A Delsarte–Yudin test of the harmonic frame {0, 1, 5} modulo 12 as a ground state of 1/r² on ℂP²

N = 12 pure states of a system with 3 levels act as classical particles. Unit vectors x and y have the distance r = √(1 − |⟨x,y⟩|²). The energy E sums 1/r² over all 66 pairs, and E₀ is its minimum. The candidate is the states with amplitudes ω^(ja)/√3, where ω = exp(2πi/12), a runs over 0, 1, 5, and j = 0, …, 11.

Bounds are rounded outwards (lower ones down, upper ones up) after allowing for numerical error, which can move even a round value. Unlike other decimals, differences from a bound (also as percentages) use its printed value.

Among the a, the differences 1, 2, …, 6 modulo 12 occur 1, 0, 0, 1, 1, 0 times. So |Σ ω^(ja)|² = 2, 4, 5, 0, 2, 1 for j = 1, …, 6, and dividing by 9 gives the squared overlaps.

With t = |⟨x,y⟩|², a pair has f(t) = 1/(1 − t). The zonal polynomials of ℂP² are P₁ = (3t − 1)/2, P₂ = (10t² − 8t + 1)/3, P₃ = (35t³ − 45t² + 15t − 1)/4, … Decimals are calculated from unrounded values, and then rounded.
t | partners n | f | P₁ | P₂ | P₃
0 | 2 | 1 | −1/2 | 1/3 | −1/4
1/9 | 1 | 9/8 | −1/3 | 19/243 | 29/729
2/9 | 4 | 9/7 | −1/6 | −23/243 | 361/2916
4/9 | 2 | 9/5 | 1/6 | −47/243 | −109/2916
5/9 | 2 | 9/4 | 1/3 | −29/243 | −101/729
So E/N = ½ Σ n f = 4583/560. The candidate's structure factors S_k = 1 + Σ n P_k are S₁ = 0, S₂ = 20/27, S₃ = 166/243, so it's a 1-design. Any configuration's S_k are sums of squares, and for h = Σ c_k P_k,
2E/N = 12c₀ − h(1) + Σ n (f − h) + Σ_(k≥1) c_k S_k.
A bound needs h ≤ f and c₁, c₂, … ≥ 0.

In an ideal 2-design, the 11 partners would have Σt = 3, Σt² = 1. Radau quadrature puts them at 0 and the root of 3t − 1, with weights 2, 9. The divided differences of f at 0, 1/3, 1/3 are
order 0: 1, 3/2, 3/2
order 1: 3/2, 9/4
order 2: 9/4
Newton's products expand as
t = 1/3 + (2/3) P₁
t(t − 1/3) = 1/18 + (14/45) P₁ + (3/10) P₂
So h = 13/8 + (17/10) P₁ + (27/40) P₂. The slack f − h = (9/4)t(t − 1/3)²/(1 − t) is nonnegative on [0, 1). Hence E₀/N ≥ (12c₀ − h(1))/2 = (12 × 13/8 − 4)/2, and
7.750 ≤ E₀/N ≤ 8.184.

These bounds differ by 0.434, which is 15% of the 2.82 saved over random positions. Of the slack, 1.6% comes from t = 1/9, 3.7% from t = 2/9, 5.1% from t = 4/9, 32.0% from t = 5/9 and 57.6% from S₂. The candidate is not a ground state: numerical descent reaches a verified E/N ≤ 7.751, which is below the candidate's E/N by 0.433, or over 99% of the gap. So 7.750 ≤ E₀/N ≤ 7.751.

Lower degrees give 7.56 (degree 1, contacts at 0.273).